Building a superpotential for a potential that changes its power, one function at a time

In the continuum in three dimensions, H = −∇² + V(r) (ħ = 1, mass ½), with V(r) = 0.5(1 + r²)^(3/4). Bound the lowest level E with ℓ = 3 and with ℓ = 6 by factorizing H. Errors are relative to the kinetic energy.

Bounds are rounded outwards (lower ones down, upper ones up). Errors come from the printed numbers, unless stated otherwise; those marked "under" are worst cases, rounded up.

For ℓ = 3 and any φ(r), let A = d/dr − 4/r + φ. On reduced radial functions H = A†A + L, where L = V + φ′ + 8φ/r − φ², so E ≥ inf L (Barta), as A†A ≥ 0. If the solution of Au = 0 has a finite norm and energy, it gives the upper bound ⟨L⟩. Maximizing inf L is a convex problem. Of 32 candidate terms, each step adds the one that does best and can be rounded and proved in interval arithmetic, with near ties going to the shorter formula. A few of the others, picked by rank, are compared with it, using unrounded and uncertified optima. The tables give each step's bounds, L at a few radii, and the time to round and prove the lower bound. Errors are measured from the middle of the node count's interval.

1. Alone, r/(100 + r²) leaves an error of 1.7%. Using r e^(−0.01r²) instead would make it 1.2 times as large, and using r/√(25 + r²) instead would make it 2.3 times as large. With φ = 49.6r/(100 + r²), L = 0.5(1 + r²)^(3/4) + 446.4/(100 + r²) − 2559.36r²/(100 + r²)² ≥ 4.96, tightest at r ≈ 3.4. Here u = r⁴ (100 + r²)^(−24.8).
2. Adding r e^(−0.01r²) removes 24% of the error. That gain would be 36% as large with e^(−r), 31% with a constant and 20% with r/√(1 + r²). With φ = 142r/(100 + r²) − 0.923r e^(−0.01r²), L = 0.5(1 + r²)^(3/4) − 8.307e^(−0.01r²) + 0.01846r²e^(−0.01r²) − 0.851929r²e^(−0.02r²) + 1278/(100 + r²) + 262.132r²e^(−0.01r²)/(100 + r²) − 20448r²/(100 + r²)² ≥ 4.968, tightest at r ≈ 3.6. Here u = r⁴ (100 + r²)⁻⁷¹ exp(−46.15e^(−0.01r²)).
3. Adding r e^(−r²) removes 39% of the error. That gain would be 95% as large with e^(−r), 87% with a constant and 75% with r/√(1 + r²). With φ = 143r/(100 + r²) − 0.94r e^(−0.01r²) + 0.009r e^(−r²), φ′ = −143(10 + r)(r − 10)/(100 + r²)² + 0.0188(r² − 50)e^(−0.01r²) + 0.009(1 − 2r²)e^(−r²) and L ≥ 4.978, tightest at r ≈ 3.2.
4. Adding r/√(100 + r²) removes 54% of the error. That gain would be 98% as large with r e^(−0.04r²). With φ = 105r/(100 + r²) − 0.73r e^(−0.01r²) + 0.08r e^(−r²) + 1.657r/√(100 + r²), φ′ = −105(10 + r)(r − 10)/(100 + r²)² + 0.0146(r² − 50)e^(−0.01r²) + 0.08(1 − 2r²)e^(−r²) + 165.7/(100 + r²)^(3/2) and L ≥ 4.9866, tightest at r ≈ 1.7 and 3.5.
5. Adding r e^(−0.1r) removes 99% of the error. That gain would be 99% as large with r/√(4 + r²). With φ = −6r/(100 + r²) − 0.23r e^(−0.01r²) − 0.0058r e^(−r²) + 5.739r/√(100 + r²) + 0.230016r e^(−0.1r), φ′ = 6(10 + r)(r − 10)/(100 + r²)² + 0.0046(r² − 50)e^(−0.01r²) + 0.0058(2r² − 1)e^(−r²) + 573.9/(100 + r²)^(3/2) + 0.0230016(10 − r)e^(−0.1r) and L ≥ 4.993726, tightest at r ≈ 2.4 and 3.8.

A validated node count gives 4.99380346 < E < 4.99380347, with a kinetic energy near 2.02.
step | lower | error | upper | error | L(1) | L(2.3) | L(3) | L(3.9) | L(5) | time
1 | 4.96 | 1.7% | 4.9953 | 0.074% | 5.010 | 5.004 | 4.968 | 4.981 | 5.233 | 50 ms
2 | 4.968 | 1.3% | 4.99401 | 0.010% | 5.018 | 5.017 | 4.983 | 4.971 | 5.066 | 70 ms
3 | 4.978 | 0.78% | 4.99422 | 0.021% | 4.983 | 4.991 | 4.980 | 4.999 | 5.131 | 0.1 s
4 | 4.9866 | 0.36% | 4.993857 | 0.0027% | 5.114 | 4.9948 | 4.9911 | 4.9898 | 5.0495 | 0.2 s
5 | 4.993726 | 0.0038% | 4.993803466 | under 3×10⁻⁷% | 4.993749 | 4.993742 | 4.993788 | 4.993728 | 4.994190 | 0.4 s

Refitting without one term multiplies the final unrounded error by 2.6 (r/(100 + r²)), 6.1 (r e^(−0.01r²)), 2.1 (r e^(−r²)), 130 (r/√(100 + r²)) and 95 (r e^(−0.1r)). At step 4 the dual optimum (uncertified), the lowest-energy distribution that these terms can't rule out, puts probabilities 0.2789, 0.7207 and 0.0004 at r ≈ 1.75, 3.56 and 12.2. Its ⟨r⟩ ≈ 3.06 and ⟨V⟩ ≈ 2.97 compare with the true 3.08 and 2.97.

For ℓ = 6, L = V + φ′ + 14φ/r − φ².

1. Alone, r/√(100 + r²) leaves an error of 2.2%. Using r/(100 + r²) instead would make it 1.1 times as large, and using r e^(−0.01r²) instead would make it 1.4 times as large. With φ = 4.703r/√(100 + r²), L = 0.5(1 + r²)^(3/4) + 70.545/√(100 + r²) − 22.118209r²/(100 + r²) − 4.703r²/(100 + r²)^(3/2) ≥ 7.554, tightest at r ≈ 0 and 5.3. Here u = r⁷ exp(−4.703√(100 + r²)).
2. Adding e^(−r) removes 79% of the error. That gain would be 99.9% as large with r e^(−r²). With φ = 4.57r/√(100 + r²) + 0.07e^(−r), L = 0.5(1 + r²)^(3/4) + 68.55/√(100 + r²) − 20.8849r²/(100 + r²) + 0.98e^(−r)/r − 0.07e^(−r) − 4.57r²/(100 + r²)^(3/2) − 0.6398r e^(−r)/√(100 + r²) − 0.0049e^(−2r) ≥ 7.609, tightest at r ≈ 4.2. Here u = r⁷ exp(0.07e^(−r) − 4.57√(100 + r²)).
3. Adding r e^(−0.01r²) removes 82% of the error. That gain would be 94% as large with r/(100 + r²). With φ = 5.6r/√(100 + r²) + 0.4e^(−r) − 0.11195r e^(−0.01r²), φ′ = 560/(100 + r²)^(3/2) − 0.4e^(−r) + 0.002239(r² − 50)e^(−0.01r²) and L ≥ 7.6209, tightest at r ≈ 3.2 and 4.9.

A validated node count gives 7.6234625 < E < 7.6234626, with a kinetic energy near 3.16.
step | lower | error | upper | error | L(2) | L(3.3) | L(4.1) | L(5) | L(6) | time
1 | 7.554 | 2.2% | 7.6248 | 0.042% | 7.721 | 7.685 | 7.616 | 7.559 | 7.589 | 40 ms
2 | 7.609 | 0.46% | 7.62400 | 0.017% | 7.613 | 7.619 | 7.610 | 7.629 | 7.746 | 90 ms
3 | 7.6209 | 0.081% | 7.623480 | 0.00055% | 7.729 | 7.6210 | 7.6226 | 7.6210 | 7.6377 | 0.1 s

At step 2 the dual optimum (uncertified), the lowest-energy distribution that these terms can't rule out, puts probabilities 0.02 and 0.98 at r ≈ 1.80 and 4.24. Its ⟨r⟩ ≈ 4.19 and ⟨V⟩ ≈ 4.48 compare with the true 4.14 and 4.46.

These factorizations alone put the excitation energy between 2.6270 and 2.6298.